Lower bounds from smaller clusters, for α α K⁻ K⁻ K⁻

Five point charges move in continuous three-dimensional space, with H = Σ pᵢ²/2mᵢ + Σᵢ<ⱼ qᵢqⱼ/rᵢⱼ and ħ = 1. Particles 1 to 5 are α, α, K⁻, K⁻, K⁻, with charges +2, +2, −1, −1, −1 and masses 35.28, 35.28, 4.672, 4.672, 4.672 in muon masses, so that energies are in muonic hartree. Only Coulomb forces act, and nothing decays. E is the bottom of the spectrum, at zero total momentum. No exclusion principle is imposed, as if identical particles were bosons or all had different internal states. Labels such as 13 name groups of particles. Bound E by splitting H.

Bounds are rounded outwards (lower ones down, upper ones up). Gaps, and percentages of them, come from the printed numbers.

If H is split into pieces, E is at least the sum of their ground energies. An attraction −g/r with kinetic energy νk²/2, where the momentum k is conjugate to the separation, has the ground energy −g²/(2ν). An isolated pair has ν = 1/mᵢ + 1/mⱼ:
attracting pairs | g | ν | energy alone
13, 14, 15, 23, 24, 25 | 2 | 1/35.28 + 1/4.672 | −8.251

Drop the repulsions (12, 34, 35, 45) and divide each particle's kinetic energy equally among its attractions. Rounded down, the pairs get ν₁₃ = ν₁₄ = ν₁₅ = ν₂₃ = ν₂₄ = ν₂₅ = 0.1164, so E ≥ −½[6 × 4/0.1164] ≥ −103.093. Tuning the shares was found to gain under 1%.

At zero total momentum p₁ can be eliminated, and any combination Σcₙpₙ with cⱼ − cᵢ = 1 (and c₁ = 0) is conjugate to the separation of i and j. A semidefinite program picks
k₁₃ = 0.252p₂ + p₃ + 0.153p₄ + 0.153p₅, ν₁₃ = 0.1487
k₁₄ = 0.252p₂ + 0.153p₃ + p₄ + 0.153p₅, ν₁₄ = 0.1487
k₁₅ = 0.252p₂ + 0.153p₃ + 0.153p₄ + p₅, ν₁₅ = 0.1487
k₂₃ = −0.252p₂ + 0.748p₃ − 0.099p₄ − 0.099p₅, ν₂₃ = 0.1487
k₂₄ = −0.252p₂ − 0.099p₃ + 0.748p₄ − 0.099p₅, ν₂₄ = 0.1487
k₂₅ = −0.252p₂ − 0.099p₃ − 0.099p₄ + 0.748p₅, ν₂₅ = 0.1487
To three decimals, Σνk² is 0.057p₂² + 0.242p₃² + 0.242p₄² + 0.242p₅² + 0.057p₂·p₃ + 0.057p₂·p₄ + 0.057p₂·p₅ + 0.057p₃·p₄ + 0.057p₃·p₅ + 0.057p₄·p₅, and twice the kinetic energy is 0.057p₂² + 0.242p₃² + 0.242p₄² + 0.242p₅² + 0.057p₂·p₃ + 0.057p₂·p₄ + 0.057p₂·p₅ + 0.057p₃·p₄ + 0.057p₃·p₅ + 0.057p₄·p₅. Unrounded, the latter minus the former is positive semidefinite. So E ≥ −½[6 × 4/0.1487] ≥ −80.700.

A triple can also keep part of a repulsion. Each takes a positive part of the kinetic form, which fixes its three ν (rounded here, with their shares of the isolated values; the rest of each is spent in triples that lack that pair). Its energy is at least inf (hφ)/φ for its Hamiltonian h and any φ > 0 (Barta). Here log φ is a polynomial of 255 terms in compactified distances, and Bernstein expansions verify the infimum. With optimized shares:
134 (and likewise 135, 145, 234, 235, 245): potential −0.44/r₁₃ − 0.44/r₁₄ + 0.5/r₃₄, with ν₁₃ = 0.04036 (17%), ν₁₄ = 0.04036 (17%), ν₃₄ = 0.00912 (2.1%). Its pair 13 alone would have −2.398, and the triple is above −2.4228.
123 (and likewise 124, 125): potential −1.12/r₁₃ − 1.12/r₂₃ + (4/3)/r₁₂, with ν₁₃ = 0.1318 (54%), ν₂₃ = 0.1318 (54%), ν₁₂ < 0.0001. Its pair 13 alone would have −4.759, and the triple is above −4.9392.
So E ≥ −6 × 2.4228 − 3 × 4.9392 ≥ −29.355.

From above, 300 correlated Gaussians give E ≤ −22.138, in ball arithmetic. Relative to that energy:
pieces | E ≥ | gap | seconds
pairs, equal shares | −103.093 | 366% | –
pairs, mixed momenta | −80.700 | 265% | 0.03
triples | −29.355 | 33% | 66
Thus −29.355 ≤ E ≤ −22.138, from the row for triples. Triples close 88% of the gap that pairs leave.

The rest is uncertified. The triples' own trial energies add up to −29.009, so up to about 4.8% of their gap comes from bounding them, and the rest from the splitting. With the repulsions dropped, the best triples would give about −77.0. In the Gaussian state the repulsion is 14.5 (12) and 12.0 (34, 35, 45), or 45% of the pairs' gap of 58.562. Each triple's mean in that state exceeds its bound. The last column is the loss, relative to |E|, of the best splitting without that triple and its copies.
triple | mean | excess, over all copies | loss without it
134 (×6) | −1.4702 | 5.7156 | 42%
123 (×3) | −4.4389 | 1.5009 | 124%

The relaxations' optimal ⟨1/r⟩, beside the Gaussian state's:
pairs | coupling | pairs' optimum | triples' optimum | Gaussians
12 | +4 | dropped | 3.1 | 3.62
13, 14, 15, 23, 24, 25 | −2 | 13.4 | 6.2 | 5.89
34, 35, 45 | +1 | dropped | 1.3 | 3.99